Barta and Temple with polynomials for a quadratic-plus-quartic potential in a disc

(a) A particle in the unit disc, with ψ = 0 on the boundary, has H = −∇² + V with V = 2r⁴ − 2r² (ħ²/2m = 1). E₀ is its lowest energy. Enclose E₀.
(b) As in (a), with V = 2r⁴ − 4r².
(c) As in (a), with V = 2r⁴ − 8r².

Bounds are rounded outwards (lower ones down, upper ones up), the second level without V is rounded down, and energy variances are rounded up. Gaps and percentages come from the rounded numbers as printed.

(a) The ground state has no node, so work among radial states. Here ∇²ψ = ψ″ + ψ′/r, with weight r.

If ψ > 0 inside, Barta's inequality gives E₀ ≥ inf U, where U = Hψ/ψ.

For ψ = (1 − r²)(1 − r²/3) = 1 − 4r²/3 + r⁴/3, Hψ = 16/3 − 22r²/3 + 14r⁴/3 − 10r⁶/3 + 2r⁸/3, and
  (3 − r²)(U − 213/40) = 1/40 − 27r²/40 + 8r⁴ − 2r⁶ = (729/160)(r² − 2/27)² + r⁴(551/160 − 2r²) ≥ 0
so E₀ ≥ 213/40 = 5.325.

For ψ = (1 − r²)(1 − 2r²/5 + r⁴/25) = 1 − 7r²/5 + 11r⁴/25 − r⁶/25, Hψ = 28/5 − 226r²/25 + 156r⁴/25 − 92r⁶/25 + 24r⁸/25 − 2r¹⁰/25, and
  (5 − r²)²(U − 271/50) = 9/2 − 159r²/5 + 3229r⁴/50 − 22r⁶ + 2r⁸ = (r² − 3/10)²[(1 − r²)(94/5 − 2r²) + 778/25] + 9/1250 + 3r²/125 + 2r⁴ ≥ 0
so E₀ ≥ 271/50 = 5.42.

Without V the second level of this sector is j² > 30, with j the second zero of the Bessel function of order 0. As
  V + 1/2 = 1/2 − 2r² + 2r⁴ = 2(r² − 1/2)² ≥ 0
H's second level is E₁ ≥ 30 − 1/2 > 29 = ρ. If E₁ ≥ ρ, then (H − E₀)(H − ρ) ≥ 0, so a state of mean energy η < ρ and variance σ² gives Temple's bounds η − σ²/(ρ − η) ≤ E₀ ≤ η.

For ψ = 1 − 4r²/3 + r⁴/3, (H − 6)ψ = −2/3 + 2r²/3 + 8r⁴/3 − 10r⁶/3 + 2r⁸/3. Averaging over the normalized measure, ⟨rⁿ⟩ = 2/(n + 2). Then
  ‖ψ‖² = ⟨1 − 8r²/3 + 22r⁴/9 − 8r⁶/9 + r⁸/9⟩ = 1 − 4/3 + 22/27 − 2/9 + 1/45 = 38/135
  (ψ, (H − 6)ψ) = ⟨−2/3 + 14r²/9 + 14r⁴/9 − 20r⁶/3 + 6r⁸ − 2r¹⁰ + 2r¹²/9⟩ = −2/3 + 7/9 + 14/27 − 5/3 + 6/5 − 1/3 + 2/63 = −131/945
  ‖(H − 6)ψ‖² = ⟨4/9 − 8r²/9 − 28r⁴/9 + 8r⁶ + 16r⁸/9 − 152r¹⁰/9 + 44r¹²/3 − 40r¹⁴/9 + 4r¹⁶/9⟩ = 4/9 − 4/9 − 28/27 + 2 + 16/45 − 76/27 + 44/21 − 5/9 + 4/81 = 263/2835
so η = 6 + (−131/945)/(38/135) = 1465/266 and σ² = (263/2835)/(38/135) − (131/266)² < 0.0871. Thus E₀ ≥ 1465/266 − 0.0871/(29 − 1465/266) > 5.5038.

So 5.5038 ≤ E₀ ≤ 5.5076, a gap of 0.066% of the kinetic energy (5.78). Numerically (uncertified) E₀ ≈ 5.50483. On the same scale the lower bounds 5.3250, 5.4200 and 5.5038 miss it by 3.1%, 1.5% and 0.018%, and the upper by 0.048%.

(b) For ψ = (1 − r²)(1 − r²/3) = 1 − 4r²/3 + r⁴/3, Hψ = 16/3 − 28r²/3 + 22r⁴/3 − 4r⁶ + 2r⁸/3, and
  (3 − r²)(U − 73/15) = 7/5 − 107r²/15 + 10r⁴ − 2r⁶ = (r² − 2/5)²(497/60 − 2r²) + (7/60)(r² − 4/5)² ≥ 0
so E₀ ≥ 73/15 > 4.86666.

For ψ = (1 − r²)(1 − r²/4 − r⁴/20) = 1 − 5r²/4 + r⁴/5 + r⁶/20, Hψ = 5 − 36r²/5 + 26r⁴/5 − 33r⁶/10 + r⁸/5 + r¹⁰/10, and
  (20 − 5r² − r⁴)(U − 59/12) = 5/3 − 233r²/12 + 779r⁴/12 − 6r⁶ − 2r⁸ = (54289/960)(r² − 40/233)² + r⁴(1 − r²)(8 + 2r²) + 117r⁴/320 ≥ 0
so E₀ ≥ 59/12 > 4.91666.

As
  V + 2 = 2 − 4r² + 2r⁴ = 2(1 − r²)² ≥ 0
H's second level is E₁ ≥ 30 − 2 = 28 = ρ.

For ψ = 1 − 4r²/3 + r⁴/3, (H − 5)ψ = 1/3 − 8r²/3 + 17r⁴/3 − 4r⁶ + 2r⁸/3. Averaging over the normalized measure, ⟨rⁿ⟩ = 2/(n + 2). Then
  ‖ψ‖² = ⟨1 − 8r²/3 + 22r⁴/9 − 8r⁶/9 + r⁸/9⟩ = 1 − 4/3 + 22/27 − 2/9 + 1/45 = 38/135
  (ψ, (H − 5)ψ) = ⟨1/3 − 28r²/9 + 28r⁴/3 − 112r⁶/9 + 71r⁸/9 − 20r¹⁰/9 + 2r¹²/9⟩ = 1/3 − 14/9 + 28/9 − 28/9 + 71/45 − 10/27 + 2/63 = 16/945
  ‖(H − 5)ψ‖² = ⟨1/9 − 16r²/9 + 98r⁴/9 − 296r⁶/9 + 485r⁸/9 − 440r¹⁰/9 + 212r¹²/9 − 16r¹⁴/3 + 4r¹⁶/9⟩ = 1/9 − 8/9 + 98/27 − 74/9 + 97/9 − 220/27 + 212/63 − 2/3 + 4/81 = 4/567
so η = 5 + (16/945)/(38/135) = 673/133 and σ² = (4/567)/(38/135) − (8/133)² < 0.0215. Thus E₀ ≥ 673/133 − 0.0215/(28 − 673/133) > 5.05921.

So 5.05921 ≤ E₀ ≤ 5.06016, a gap of 0.016% of the kinetic energy (5.79). Numerically (uncertified) E₀ ≈ 5.059523. On the same scale the lower bounds 4.86666, 4.91666 and 5.05921 miss it by 3.3%, 2.5% and 0.0054%, and the upper by 0.011%.

(c) For ψ = (1 − r²)(1 − r²/5) = 1 − 6r²/5 + r⁴/5, Hψ = 24/5 − 56r²/5 + 58r⁴/5 − 4r⁶ + 2r⁸/5, and
  (1 − r)(1 + r)(5 − r²)(U − 17/5) = 7 − 178r²/5 + 273r⁴/5 − 20r⁶ + 2r⁸ = (r² − 1/2)²[(1 − r²)(16 − 2r²) + 41/10] + 16(r² − 11/32)² + 27/320 ≥ 0
so E₀ ≥ 17/5 = 3.4.

For ψ = (1 − r²)(1 − r²/20 − r⁴/6) = 1 − 21r²/20 − 7r⁴/60 + r⁶/6, Hψ = 21/5 − 92r²/15 + 22r⁴/5 − 7r⁶/6 − 47r⁸/30 + r¹⁰/3, and
  (1 − r)(1 + r)(60 − 3r² − 10r⁴)(U − 119/30) = 14 − 1181r²/10 + 8753r⁴/30 − 329r⁶/3 − 94r⁸ + 20r¹⁰ = (r² − 1/4)²[(1 − r²)[r²(64 − 20r²) + 2603/12] + 437/120] + 413/1920 + 1667r²/960 ≥ 0
so E₀ ≥ 119/30 > 3.9666.

As
  V + 6 = 6 − 8r² + 2r⁴ = (1 − r²)(6 − 2r²) ≥ 0
H's second level is E₁ ≥ 30 − 6 = 24 = ρ.

For ψ = 1 − r² − r⁴/4 + r⁶/4, (H − 4)ψ = 2r⁴ − r⁶ − 5r⁸/2 + r¹⁰/2. Averaging over the normalized measure, ⟨rⁿ⟩ = 2/(n + 2). Then
  ‖ψ‖² = ⟨1 − 2r² + r⁴/2 + r⁶ − 7r⁸/16 − r¹⁰/8 + r¹²/16⟩ = 1 − 1 + 1/6 + 1/4 − 7/80 − 1/48 + 1/112 = 533/1680
  (ψ, (H − 4)ψ) = ⟨2r⁴ − 3r⁶ − 2r⁸ + 15r¹⁰/4 − r¹²/8 − 3r¹⁴/4 + r¹⁶/8⟩ = 2/3 − 3/4 − 2/5 + 5/8 − 1/56 − 3/32 + 1/72 = 443/10080
  ‖(H − 4)ψ‖² = ⟨4r⁸ − 4r¹⁰ − 9r¹² + 7r¹⁴ + 21r¹⁶/4 − 5r¹⁸/2 + r²⁰/4⟩ = 4/5 − 2/3 − 9/7 + 7/8 + 7/12 − 1/4 + 1/44 = 727/9240
so η = 4 + (443/10080)/(533/1680) = 13235/3198 and σ² = (727/9240)/(533/1680) − (443/3198)² < 0.229. Thus E₀ ≥ 13235/3198 − 0.229/(24 − 13235/3198) > 4.1269.

So 4.1269 ≤ E₀ ≤ 4.1386, a gap of 0.20% of the kinetic energy (5.84). Numerically (uncertified) E₀ ≈ 4.13759. On the same scale the lower bounds 3.4000, 3.9666 and 4.1269 miss it by 13%, 2.9% and 0.18%, and the upper by 0.017%.